The Hartree–Fock weight in trans-1,2-dichloroethylene, from energy moments

trans-1,2-Dichloroethylene, C₂H₂Cl₂, has the SMILES Cl/C=C/Cl, whose order numbers its heavy atoms. It is held planar, with these (y, z) in Å and their images under (y, z) → (−y, −z): Cl1 (−0.12, 2.13), C2 (0.43, 0.51), H on C2 (1.50, 0.39). Ĥ is the Coulomb Hamiltonian of 24 electrons (24 more are frozen) in 14 orbitals: 6ag² 6bu² 7ag² 7bu² 8ag² 8bu² 9ag² 2au² 2bg² 9bu² 10ag² 3au² of Hartree–Fock (RHF) in cc-pVDZ, and the lowest 2 of the 6 virtual combinations closest to the STO-3G space. Its rounded integrals define a finite-basis problem, not the continuum one. Energies are in mEh, with totals counted from E(RHF) = −995.879 Eh. The Fock levels are 6ag −1200, 6bu −1149, 7ag −989, 7bu −807 (32% on H), 8ag −660, 8bu −650, 9ag −551, 2au −548, 2bg −497, 9bu −470, 10ag −464, 3au −362, 3bg 239 and 10bu 294. Percentages are uncertified weights of orbitals on atoms (all H together) and, below, of vectors in excitations i → a of the RHF determinant (only the largest are listed).

ψ is the lowest of 857 ¹Ag states (in C₂h), with energy E₀. Bound w = |⟨Φ|ψ⟩|², for the RHF determinant Φ, from its Lanczos coefficients a_k (diagonal) and b_k, which encode its energy moments, and a sharp floor under the second level. Bounds are rounded outwards. Widths are taken from the printed bounds; other table entries, intermediate steps and diagnostics use unrounded values.

As exceptions, (V/D)², the share of the variance and the share of the slack come from the printed numbers.

The second ¹Ag level (68% 2bg → 3bg), rounded down, is β = 433. A verified Cholesky factorization of Ĥ − β plus a rank-one term proves that only ψ lies below it (this step needs the whole matrix, and is not timed below). So w is Φ's whole weight below 433. These are the heaviest excitations in ψ, each with the norm V and mean energy D of its part of ĤΦ, and the first-order weight (V/D)² (all uncertified):
excitation | coupling V | energy D | (V/D)² | weight in ψ
3au² → 3bg² | 92 | 731 | 0.016 | 0.019
2au 3au → 3bg² | 87 | 1015 | 0.0073 | 0.013
2au² → 3bg² | 57 | 1149 | 0.0025 | 0.0030
8bu² → 10bu² | 65 | 1370 | 0.0023 | 0.0017
8bu 2bg → 3bg 10bu | 49 | 1294 | 0.0014 | 0.0012

Their V² make up 56% of the variance, b₁² = 214.21². With a₁ = 0, Cantelli's inequality gives w ≥ 433²/(433² + 214.21²) ≈ 0.803. Next, a₂ = 1350.69, so the Ritz values are 675.345 ∓ √(675.345² + 214.21²) = −33.16 and 1383.85. As E₀ is below the first, averaging (Ĥ − 1383.85)² in Φ gives w ≤ (214.21² + 1383.85²)/1417.01² ≈ 0.977 (Gauss). For the other side, the pivots of the Lanczos matrix minus β start from d₁ = −433, with d₂ = 1350.69 − 433 + 214.21²/433 = 1023.7. Closing the chain with a* = β + b₂²/d₂ = 433 + 680.83²/1023.7 = 885.8 makes β an eigenvalue, with the levels −50.6, 433 and 1854.1 (Gauss–Radau) and the lowest eigenvector (1, −0.2363, 0.1718). No spectrum with these moments has less weight below β (Chebyshev–Markov–Stieltjes), so w ≥ 1/(1 + 0.2363² + 0.1718²) ≈ 0.921.

Repeating this for 8 steps (7 ms to find a_k and b_k), the lowest levels also enclose E₀ (Lehmann, Ritz). The last column uses the uncertified w = 0.95524:
k | a_k | b_k | d_k | a* | E₀ ≥ | E₀ ≤ | w ≥ | w ≤ | width/(1 − w)
1 | 0 | 214 | −433 | 327 | −106.0 | 0 | 0.803 | 1 | 4.4
2 | 1351 | 681 | 1024 | 886 | −50.7 | −33.1 | 0.921 | 0.977 | 1.3
3 | 1869 | 850 | 983 | 1168 | −44.1 | −39.9 | 0.944 | 0.963 | 0.42
4 | 2491 | 1091 | 1323 | 1332 | −42.5 | −41.4 | 0.9512 | 0.9572 | 0.13
5 | 3229 | 1298 | 1897 | 1322 | −42.03 | −41.76 | 0.9539 | 0.9558 | 0.042
6 | 3550 | 1324 | 2228 | 1220 | −41.888 | −41.829 | 0.95495 | 0.95540 | 0.010
7 | 2778 | 1148 | 1557 | 1279 | −41.862 | −41.847 | 0.95516 | 0.95529 | 0.0029
8 | 3111 | 1173 | 1832 | 1184 | −41.8544 | −41.8512 | 0.955223 | 0.955254 | 0.00069

At k = 3, 59% of the slack is in the lower bound, whose spectrum puts 0.037 at 433. The true second level has 8.7×10⁻⁶, and the heaviest excited levels have 0.023 at 623 (72% 3au² → 3bg²), 0.0043 at 697 (74% 3au² → 10bu²) and 0.0035 at 844 (33% 2au 3au → 3bg²), uncertified. Lowering β to 196 or 53 would leave w ≥ 0.904 or 0.715. Knowing E₀ = −41.85 would give Eckart's w ≥ 433/474.85 ≈ 0.911, and Gordon's w ≤ 1/(1 + (41.85/214.21)²) ≈ 0.964, and then [0.9477, 0.9566] at k = 2, [0.9534, 0.9555] at k = 3 and [0.95479, 0.95530] at k = 4.

Varying C2–C3 (moving its two sides rigidly), with new orbitals each time:
C2–C3 | b₁ | a₂ | b₂ | β | w ≥ (Cantelli) | w at k = 2 | w later | heaviest excitation
1.20 Å | 210 | 1422 | 641 | 426 | 0.804 | [0.932, 0.980] | [0.9641, 0.9677] at k = 4 | 1.1% 2au 3au → 3bg²
1.33 Å | 214 | 1351 | 681 | 433 | 0.803 | [0.921, 0.977] | [0.9539, 0.9558] at k = 5 | 1.9% 3au² → 3bg²
1.60 Å | 234 | 1241 | 704 | 361 | 0.703 | [0.871, 0.968] | [0.9195, 0.9217] at k = 6 | 4.9% 3au² → 3bg²
1.80 Å | 276 | 1137 | 600 | 283 | 0.512 | [0.803, 0.950] | [0.8853, 0.8872] at k = 7 | 6.8% 3au² → 3bg²
2.10 Å | 322 | 977 | 512 | 112 | 0.107 | [0.568, 0.918] | [0.8066, 0.8116] at k = 8 | 9.9% 3au² → 3bg²

So w falls at each step from 1.20 Å to 2.10 Å.